Three lower bounds compared for a sextic single well

(a) A particle on the line has H = −d²/dx² + V with V = x⁶/5 + 4x (ħ²/2m = 1). E₀ is its lowest energy. Bound E₀ by a solvable potential, by a factorization and by Temple's inequality.
(b) As in (a), with V = 2x⁶ + 4x.

Bounds are rounded outwards (lower ones down, upper ones up), and energy variances are rounded up. Gaps, percentages and ratios of misses come from the rounded numbers as printed.

(a) The harmonic potential V₀ = 16x²/9 + 32x/9 has levels eₙ = (4/3)(2n + 1) − 16/9. Since
  V − V₀ + 8/3 = x⁶/5 − 16x²/9 + 4x/9 + 8/3 = (x + 4/3)²[(x − 4/3)²(x²/5 + 32/45) + 37/4590] + (169/1530)(x + 224/117)² ≥ 0
min–max gives E₀ ≥ −4/9 − 8/3 = −28/9.

For real W(x), integrating ‖ψ′ + Wψ‖² by parts gives H = A†A + U, with A = d/dx + W and U = V + W′ − W². As A†A ≥ 0, E₀ ≥ inf U, and a number lies under U if the difference can be written with no negative term. With W = bx² + a, U = x⁶/5 − b²x⁴ − 2abx² + (2b + 4)x − a², and inf U is largest near a = 1.21 and b = −1.04. For W = 6/5 − x²,
  W′ = −2x and W² = x⁴ − 12x²/5 + 36/25
  U = x⁶/5 − x⁴ + 12x²/5 + 2x − 36/25
  U + 191/100 = x⁶/5 − x⁴ + 12x²/5 + 2x + 47/100 = (x + 1/2)²[(1/5)(x² − x/2 − 21/8)² + (3/20)(x + 5/4)² + 11/1360] + (25/272)(x + 21/25)² ≥ 0
so E₀ ≥ −191/100 = −1.91.

Let E₁ be the next level. With the same comparison to V₀ = 16x²/9 + 32x/9, min–max gives E₁ ≥ 20/9 − 8/3 = −4/9. If E₁ ≥ ρ, then (H − E₀)(H − ρ) ≥ 0, so a state of mean energy η < ρ and variance σ² gives Temple's bounds η − σ²/(ρ − η) ≤ E₀ ≤ η.

For ψ = φ = e^(−3(x + 1)²/2), (H + 2)ψ = (x⁶/5 − 9x² − 14x − 4)φ. Averaging over the normalized φ², x is Gaussian with mean −1 and variance 1/6, so ⟨x⟩ = −1, ⟨x²⟩ = 7/6, ⟨x³⟩ = −3/2, ⟨x⁴⟩ = 25/12, ⟨x⁶⟩ = 347/72, ⟨x⁷⟩ = −569/72, ⟨x⁸⟩ = 5843/432 and ⟨x¹²⟩ = 286441/1728. Then
  (ψ, (H + 2)ψ) = ⟨x⁶/5 − 9x² − 14x − 4⟩ = 347/360 − 21/2 + 14 − 4 = 167/360
  ‖(H + 2)ψ‖² = ⟨x¹²/25 − 18x⁸/5 − 28x⁷/5 − 8x⁶/5 + 81x⁴ + 252x³ + 268x² + 112x + 16⟩ = 286441/43200 − 5843/120 + 3983/90 − 347/45 + 675/4 − 378 + 938/3 − 112 + 16 = 82081/43200
so η = −2 + 167/360 = −553/360 and σ² = 82081/43200 − (167/360)² < 1.69. Thus E₀ ≥ −553/360 − 1.69/(−4/9 + 553/360) > −3.09.

So −1.91 ≤ E₀ ≤ −1.53, a gap of 15% of the zero-point energy (2.57). Numerically (uncertified) E₀ ≈ −1.674. On the same scale the lower bounds −3.12, −1.91 and −3.09 miss it by 56%, 9.2% and 55%, and the upper by 5.6%. Here the factorization comes 1.416/0.236 = 6.0 times closer than Temple's inequality.

(b) The harmonic potential V₀ = 4x² + 4x has levels eₙ = 2(2n + 1) − 1. Since
  V − V₀ + 9/4 = 2x⁶ − 4x² + 9/4 = 2x²(x² − 1)² + 4(x² − 3/4)² ≥ 0
min–max gives E₀ ≥ 1 − 9/4 = −5/4.

With W = kx³ + bx + a, U = (2 − k²)x⁶ − 2bkx⁴ − 2akx³ + (3k − b²)x² + (4 − 2ab)x + b − a², and inf U is largest near a = 0.781, b = 1.20 and k = 1.03. For W = x³ + 5x/4 + 3/4,
  W′ = 3x² + 5/4 and W² = x⁶ + 5x⁴/2 + 3x³/2 + 25x²/16 + 15x/8 + 9/16
  U = x⁶ − 5x⁴/2 − 3x³/2 + 23x²/16 + 17x/8 + 11/16
  U + 22/243 = (x + 5/6)²[(x² − 5x/6 − 3/4)² + (7/18)(x − 97/84)² + 703/30240] + (13/360)(x + 5/9)² ≥ 0
so E₀ ≥ −22/243 > −0.10.

With the same comparison to V₀ = 4x² + 4x, min–max gives E₁ ≥ 5 − 9/4 = 11/4.

For ψ = φ = e^(−2(x + 1/2)²), (H − 1)ψ = (2x⁶ − 16x² − 12x − 1)φ. Averaging over the normalized φ², x is Gaussian with mean −1/2 and variance 1/8, so ⟨x⟩ = −1/2, ⟨x²⟩ = 3/8, ⟨x³⟩ = −5/16, ⟨x⁴⟩ = 19/64, ⟨x⁶⟩ = 173/512, ⟨x⁷⟩ = −407/1024, ⟨x⁸⟩ = 2025/4096 and ⟨x¹²⟩ = 479851/262144. Then
  (ψ, (H − 1)ψ) = ⟨2x⁶ − 16x² − 12x − 1⟩ = 173/256 − 6 + 6 − 1 = −83/256
  ‖(H − 1)ψ‖² = ⟨4x¹² − 64x⁸ − 48x⁷ − 4x⁶ + 256x⁴ + 384x³ + 176x² + 24x + 1⟩ = 479851/65536 − 2025/64 + 1221/64 − 173/128 + 76 − 120 + 66 − 12 + 1 = 288875/65536
so η = 1 − 83/256 = 173/256 and σ² = 288875/65536 − (83/256)² < 4.31. Thus E₀ ≥ 173/256 − 4.31/(11/4 − 173/256) > −1.41.

So −0.10 ≤ E₀ ≤ 0.68, a gap of 25% of the zero-point energy (3.06). Numerically (uncertified) E₀ ≈ 0.380. On the same scale the lower bounds −1.25, −0.10 and −1.41 miss it by 53%, 16% and 58%, and the upper by 9.8%. Here the factorization comes 1.63/0.48 ≈ 3.4 times closer than the solvable potential.